Ten spin-½ bosons on Haldane's sphere at 2l = 6 with V₀ repulsion, total spin 2

N = 10 spin-½ bosons share the 7 orbitals of one Landau level on a sphere, a finite shell with l = 3. That is one flux quantum above the value 2l = (1/2) N of the bosonic integer Hall ν = 2 state. With n_m the number of pairs of angular momentum 2l − m (spin triplets for even m, singlets otherwise), and Haldane's pseudopotentials V_m as coefficients,
H = n₀.
Bound the lowest energy E with total spin S = 2.

Bounds are rounded outwards (lower ones down, upper ones up), and the certificate's constant down. Gaps come from the printed numbers.

The 7 numbers n_m ≥ 0 sum to 45, of which S(S + 1)/2 + 3N(N − 2)/8 = 33 are triplets. Spread evenly over the pair states they give 15.32, the mean energy of all 60,060 states with S = S_z = 2. The best S = 2 vector in 7,014 occupation states (0.7 s) gives E ≤ 7.46. Gaps to the upper bound are given as shares of the 7.86 gained below that mean.

Minimizing ⟨H⟩ over mean n_m, under conditions that every state obeys, bounds E from below. The rank-k density multipole has the square G_k = 10 + 2 Σ R_k(m) n_m ≥ 0, where the 6j symbol in R_k(m) = 7(−1)^m{3 3 6−m; 3 3 k} makes it a polynomial in x = (6 − m)(7 − m)/24 − 1: R₁ = x, R₂ = (24 x² + x − 8)/15. The spin density gives G′_k = 30 + 2 (Σ_triplet − 3 Σ_singlet) R_k n_m ≥ 0.
The G_k with k ≤ 1 leave the bound at the trivial 0.
With G₁ and G₂ alone, the minimum 4.67 has n₀ = 360/77, n₁ = 12, n₂ = 222/11 and n₆ = 57/7, where R₂ ≈ 0.417, −0.417, −0.500, 1.000 and G₁ = G₂ = 0.
With G₁, …, G₃ alone, the minimum 5.32 has n₀ = 410/77, n₁ = 12, n₂ ≈ 16.68, n₄ = 50/7 and n₆ = 27/7, where R₃ ≈ 0.167, −0.500, 0.167, 0.167, −1.000 and G₁ = G₂ = G₃ = 0.
Each row gives the bound, and the multipole that its minimum violates most (relative to its constant term), both from unrounded n_m.
conditions | E ≥ | gap | worst multipole | time
G_k, k ≤ 1 | 0.00 | 95% | G₂ = −31 | <1 ms
G_k, k ≤ 2 | 4.67 | 35% | G₃ = −10 | <1 ms
G_k, k ≤ 3 | 5.32 | 27% | G′₁ = −4.0 | <1 ms
all G_k, G′_k | 5.41 | 26% | all ≥ 0 | 2 ms

A rounded certificate for the full linear program subtracts
0.2955 G₁ + 0.2273 G₂ + 0.0649 G₃ + 0.0227 G′₁ + 0.171 (triplets − 33)
from H, leaving the constant −0.9150 and pair energies ≥ 0.1406. So E ≥ 45·0.1406 − 0.9150 ≥ 5.41. The best trial state's excess of 2.05 over that sits, by unrounded values, in G₂ (34%), G₃ (30%), G′₁ (23%), G₁ (7%) and n₃ (6%).

In all, 5.41 ≤ E ≤ 7.46.

The mean n_m at each optimum, and the structure factor from all the unrounded n_m (uncertified):
m | x | spread evenly | linear program | best trial
0 | 0.75 | 15.32 | 5.42 | 7.45
1 | 0.25 | 6.29 | 11.57 | 8.91
2 | −0.17 | 10.61 | 17.30 | 15.66
3 | −0.50 | 4.00 | 0 | 1.27
4 | −0.75 | 5.89 | 6.43 | 8.93
5 | −0.92 | 1.71 | 0.43 | 1.82
6 | −1.00 | 1.18 | 3.86 | 0.96
G_k/10 for k = 1, …, 6, linear program: 0, 0, 0, 2.29, 1.53, 2.38.
Best trial: 0.05, 0.30, 0.93, 1.46, 2.21, 1.75.

The same conditions, spin by spin:
S | E ≥ | E ≤
0 | 4.90 | 6.70
1 | 5.07 | 6.87
2 | 5.41 | 7.46
3 | 5.97 | 8.08
4 | 6.94 | 8.93
5 | 8.57 | 9.64
The ground state must have S ≤ 3. A Zeeman term −B S_z forces S = 5 when B > 2.70, and can't when 0 ≤ B < 0.42.